Two qubits with antisymmetric exchange, and two modes with transverse coupling

With Pauli matrices X, Y, Z and untruncated oscillators a and b, in units of a's quantum,
H = −0.25(X₁Z₂ − Z₁X₂) + a†a + 2b†b + 0.6X₁(a + a†) + 0.4(X₁ − X₂)(b + b†).
Bound the ground energy E from below, by sums of squares and by constraints on the ground state's moments.

Bounds are rounded outwards (lower ones down, upper ones up). Gaps and percentages come from the printed numbers, unless stated otherwise.

H is real and commutes with Y₁Y₂(−1)^(a†a + b†b). A Ritz state with up to 8 quanta gives E ≤ −0.9260879, which is S ≈ 0.426 below the uncoupled level at −0.500. Dropping the squares A†A with A = 0.6X₁ + a and 2A†A with A = 0.2(X₁ − X₂) + b leaves −0.52 + 0.16X₁X₂ − 0.25(X₁Z₂ − Z₁X₂), so E ≥ −1.0450, a gap of 0.28 S.

Any other squares A†A may be dropped too, if what remains acts on the qubits alone. Letting A combine a, a†, b, b† and qubit operators of the same symmetry gives −0.9487, closing 81% of that gap. Further terms in A, the best pair first, with the runners-up in brackets:
Z₁X₂a and Z₁X₂a†: −0.9320, 95% closed (in their place, the pair with Y₁Y₂a would reach about −0.9322 and that with Z₁Z₂a −0.9401).
X₁X₂a and X₁X₂a†: −0.9302, 97% closed (in their place, the pair with iY₁a would reach about −0.9306 and that with X₁X₂b −0.9310).
iY₂a and iY₂a†: −0.9294, 97% closed (in their place, the pair with X₁Z₂b would reach about −0.9296 and that with X₁X₂b −0.9296).
X₁X₂b and X₁X₂b†: −0.9288, 98% closed (in their place, the pair with X₁Z₂b would reach about −0.9289 and that with Z₁Z₂b −0.9291).
iY₁b and iY₁b†: −0.9284, 98% closed (in their place, the pair with Z₁X₂b would reach about −0.9284 and that with iY₂b −0.9285).

Pruned and rounded, such a certificate is H = R + Σ Qᵢⱼvᵢ†vⱼ, with Q positive semidefinite and given by its lower triangle:
v = (X₁, X₂, iX₁Y₂, iY₁X₂, a, b, b†, Z₁X₂a, Z₁X₂a†),
Q = [0.184; 0, 0.211; 0.035, 0.125, 0.109; −0.125, −0.015, 0, 0.396; 0, 0, 0, 0, 0.001; 0.387, −0.372, −0.032, −0.026, 0, 1.982; 0.013, −0.028, −0.032, −0.026, 0, 0, 0.018; −0.053, 0.015, 0.003, 0.546, 0, 0.017, −0.003, 0.963; −0.053, −0.015, 0.003, 0.054, 0, 0.003, −0.017, 0, 0.036].
Expanding reproduces H's terms with oscillators, for example:
X₁a: 0.546 + 0.054 = 0.6
X₁b: 0.387 + 0.013 = 0.4
X₂b: −0.372 − 0.028 = −0.4
a†a: 0.001 + 0.963 + 0.036 = 1
b†b: 1.982 + 0.018 = 2
Z₁a: 0.015 − 0.015 = 0
iY₁X₂a: 0.053 − 0.053 = 0
iY₁Z₂a: 0.003 − 0.003 = 0
iX₁Y₂b: 0.032 − 0.032 = 0
iY₁X₂b: 0.026 − 0.026 = 0
What remains is R = −0.954, so E ≥ −0.954. This short version closes 77% of the first gap.

Allowing every A that is linear in the oscillators is the same as minimizing ⟨H⟩ over moments of degree 2 with all ⟨A†A⟩ ≥ 0, and gives −0.9282. An eigenstate also has ⟨[H, O]⟩ = 0, which that optimum violates. Of the most violated cases, these four gain most, with shares from unrounded bounds:
[H, X₁X₂a²] = −1.2X₂a + 0.5i(Y₁a² − Y₂a²) − 2X₁X₂a² has the mean −0.043. Imposed alone, it closes 13% of what is left.
[H, Z₂a] = −0.6X₁Z₂ − Z₂a − 0.5iZ₁Y₂a + 0.8i(Y₂ab + Y₂b†a) has the mean 0.020. Imposed alone, it closes 12% of what is left.
[H, iX₁Y₂a] = −0.6iY₂ − 0.5X₂a − iX₁Y₂a + 0.8(X₁Z₂ab + X₁Z₂b†a) has the mean 0.022. Imposed alone, it closes 8.2% of what is left.
[H, Z₁a] = −0.6iY₁ − Z₁a + 0.5iY₁Z₂a − 1.2i(Y₁a² + Y₁a†a) − 0.8i(Y₁ab + Y₁b†a) has the mean 0.022. Imposed alone, it closes 7.4% of what is left.
A ground state has ⟨O†[H, O]⟩ ≥ 0 as well, since O cannot lower its energy. The cases that limit the fourth moments are
O = a²: ⟨1.2X₁a†²a + 2a†²a²⟩ ≤ 0.
O = ab: ⟨0.4(X₁a†b†a − X₂a†b†a) + 0.6X₁a†b†b + 3a†b†ab⟩ ≤ 0.
O = b²: ⟨0.8(X₁b†²b − X₂b†²b) + 4b†²b²⟩ ≤ 0.

In the table O runs over the products whose commutator fits the degree, and ⟨Oᵢ†[H, Oⱼ]⟩ is a positive matrix.
constraints | moments | lower bound | gap/S | time
degree 2: squares | 65 | −0.9282 | 0.0050 | 20 ms
and [H, O] | 65 | −0.92702 | 0.0022 | 30 ms
and O†[H, O] | 65 | −0.92674 | 0.0015 | 80 ms
degree 4: squares alone | 291 | −0.9282 | 0.0050 | 0.4 s
and O†[H, O] for O = a², ab, b² | 291 | −0.926111 | 5.4e-5 | 0.3 s
and [H, O] | 291 | −0.9260971 | 2.2e-5 | 0.5 s
and O†[H, O] | 291 | −0.9260945* | 1.5e-5 | 2 s
*Proved, but the solver was too inaccurate to tell whether these constraints give more.
Squares of degree 4 alone gain nothing, as their quartic terms cannot cancel. The solver's residuals are bounded with the ground state's ‖aᵏψ‖ ≤ 0.6ᵏ and ‖bᵏψ‖ ≤ 0.4ᵏ, which follow from taking those powers for O. Maximizing ⟨H⟩ under the last row's constraints gives E ≤ −0.9260812 with no trial state.

With ⟨H⟩ held below the Ritz bound, the sixth row encloses these moments of the equal mixture of ground states:
moment | first row's optimum (uncertified) | proved
⟨X₁Z₂⟩ | 0.868 | [0.8652, 0.8654]
⟨Z₁X₂⟩ | −0.595 | [−0.5949, −0.5947]
⟨X₁a⟩ | −0.494 | [−0.4846, −0.4845]
⟨X₁b⟩ | −0.255 | [−0.2559, −0.2558]
⟨X₂b⟩ | 0.243 | [0.2443, 0.2444]
⟨a²⟩ | 0.297 | [0.2907, 0.2908]
⟨a†a⟩ | 0.250 | [0.2404, 0.2405]
⟨b†b⟩ | 0.090 | [0.0900, 0.0901]